A dilute three-dimensional Bose gas with a hard core and one repulsive step

Spinless bosons fill space, with ħ = mass = 1 and a pair potential v(r) that is infinite for r < 0.3, 0.25 up to r = 1 and 0 beyond. We bound the ground-state energy per particle, e, in the thermodynamic limit, at the densities n = 0.00001, n = 10⁻⁷, n = 2×10⁻⁹ and n = 10⁻¹⁹.

Bounds on e are rounded outwards (lower ones down, upper ones up), and the gaps between them come from the printed numbers. Each k² is rounded down.

Solve ∇²f = vf outwards, with sinh(κr)/r and cosh(κr)/r, κ = √v: κ = 0.5 gives f′/f = 0.4864 at r = 1. Matching 1 − a/r gives the scattering length a = 0.4864/1.4864 = 0.3272. Energies marked * are in units of the dilute limit, 2πna.

Dyson's lemma. If −∇²f + vf = k²f has f > 0 and f′ ≥ 0 up to R, then integrating along rays in the other particles' Voronoi cells gives H ≥ k²X/2, where X counts the particles with a neighbour within R. The others form a packing, so their share is at most √2/(nR³) (Hales), and e ≥ k²(1 − share)/2.

From above, take such an f with f′(b) just above 0, scaled to 1 from b on. Its product over pairs has e = (n/2)∫g(v − ½∇²ln f) (Jackson–Feenberg). The bracket is nonnegative, and as f ≤ 1 the pair distribution obeys g ≤ f²/(1 − h)², with h = n∫(1 − f²). So e ≤ e₂/(1 − h)², where e₂ = (n/2)∫(f′² + vf²).

Quantity | n = 0.00001 | n = 10⁻⁷ | n = 2×10⁻⁹ | n = 10⁻¹⁹
na³ | 3.50×10⁻⁷ | 3.50×10⁻⁹ | 7.01×10⁻¹¹ | 3.50×10⁻²¹
R | 66 | 310 | 1100 | 3.2×10⁶
k² | 0.00000344 | 3.3×10⁻⁸ | 7.37×10⁻¹⁰ | 2.99×10⁻²⁰
packed share | 0.492 | 0.475 | 0.531 | 0.432
e* ≥ | 0.0425 | 0.0421 | 0.0420 | 0.0413
b | 20 | 100 | 400 | 10⁶
h | 0.00332 | 0.000824 | 0.000264 | 8.23×10⁻⁸
e₂* | 1.0199 | 1.0039 | 1.0010 | 1.0000
e* ≤ | 1.0268 | 1.0056 | 1.0016 | 1.0001

Cells (Lieb–Yngvason). In Neumann cells of side ℓ, keep a share η of the kinetic energy, with gap Δ = ηπ²/(2ℓ²), and turn the rest into UX, with U = (1 − η)k²/2. In the constant state |0⟩ of p particles, let q be the chance that a pair is within R, and q₀ ≤ 1 its value without walls. Then ⟨X⟩ ≥ x = p(q/q₀)(1 − (1 − q₀)^(p−1)), and counting pairs gives ⟨X²⟩/⟨X⟩ ≤ w = min(p, p(p − 1)q[2 + (p − 2)(4q₀ + (p − 3)q)]/x). Since X ≥ X|0⟩⟨0|X/⟨X⟩, the cell's energy Eₚ is at least the smaller root of E² − (Δ + Uw)E + ΔUx, and E₁ = 0. If Eₚ ≥ μp − c up to a p at which Eₚ ≥ μp, superadditivity extends that to all p, and e ≥ μ − c/(nℓ³). The tables show a few p, and their x, w and Eₚ* use unrounded inputs.

n = 0.00001: ℓ = 66, R = 21, k² = 0.000109 and η = 0.26 give Δ* = 14.3, U* = 1.96 and q = 0.09168. Take μ* = 0.4766.
p | 2 | 3 | 7 | 10
x | 0.1834 | 0.5130 | 2.763 | 4.951
w | 2.000 | 2.723 | 7.000 | 10.00
Eₚ* | 0.2868 | 0.7624 | 3.112 | 4.769
Eₚ* − μ*p | −0.6664 | −0.6674 | −0.2242 | 0.003
The worst of all p ≤ 10 is p = 3, so e* ≥ 0.4766 − 0.6674/2.87496, which certifies 0.244.

n = 10⁻⁷: ℓ = 390, R = 74, k² = 0.00000244 and η = 0.26 give Δ* = 41.0, U* = 4.39 and q = 0.02289. Take μ* = 0.7149.
p | 2 | 5 | 11 | 16
x | 0.04578 | 0.4386 | 2.217 | 4.519
w | 2.000 | 2.590 | 5.313 | 9.445
Eₚ* | 0.1661 | 1.554 | 6.960 | 11.46
Eₚ* − μ*p | −1.2637 | −2.0205 | −0.9039 | 0.0216
The worst of all p ≤ 16 is p = 5, so e* ≥ 0.7149 − 2.0205/5.9319, which certifies 0.374.

n = 2×10⁻⁹: ℓ = 1600, R = 260, k² = 5.59×10⁻⁸ and η = 0.17 give Δ* = 79.7, U* = 5.64 and q = 0.01487. Take μ* = 0.9946.
p | 2 | 4 | 8 | 16 | 24
x | 0.02973 | 0.1752 | 0.7890 | 3.152 | 6.771
w | 2.000 | 2.213 | 3.036 | 6.466 | 12.67
Eₚ* | 0.1472 | 0.8626 | 3.813 | 13.85 | 23.93
Eₚ* − μ*p | −1.842 | −3.1158 | −4.1438 | −2.0636 | 0.0596
The worst of all p ≤ 24 is p = 8, so e* ≥ 0.9946 − 4.1438/8.192, which certifies 0.488.

n = 10⁻¹⁹: ℓ = 1.2×10⁷, R = 370000, k² = 1.93×10⁻¹⁷ and η = 0.025 give Δ* = 4170, U* = 45.8 and q = 0.0001186. Take μ* = 1.7800.
p | 2 | 85 | 171 | 437 | 703
x | 0.0002371 | 0.8423 | 3.411 | 22.00 | 56.07
w | 2.000 | 2.862 | 5.506 | 25.26 | 63.17
Eₚ* | 0.010618 | 37.699 | 152.46 | 961.84 | 2201.5
Eₚ* − μ*p | −3.549382 | −113.601 | −151.92 | 183.98 | 950.16
The worst of all p ≤ 703 is p = 171, so e* ≥ 1.7800 − 151.92/172.8, which certifies 0.900.

Result | n = 0.00001 | n = 10⁻⁷ | n = 2×10⁻⁹ | n = 10⁻¹⁹
e* ≥, cells reoptimized for Temple's Ux(Δ − Uw)/(Δ − Ux) | 0.214 | 0.332 | 0.470 | 0.900
best gap/upper bound | 76% | 63% | 51% | 10%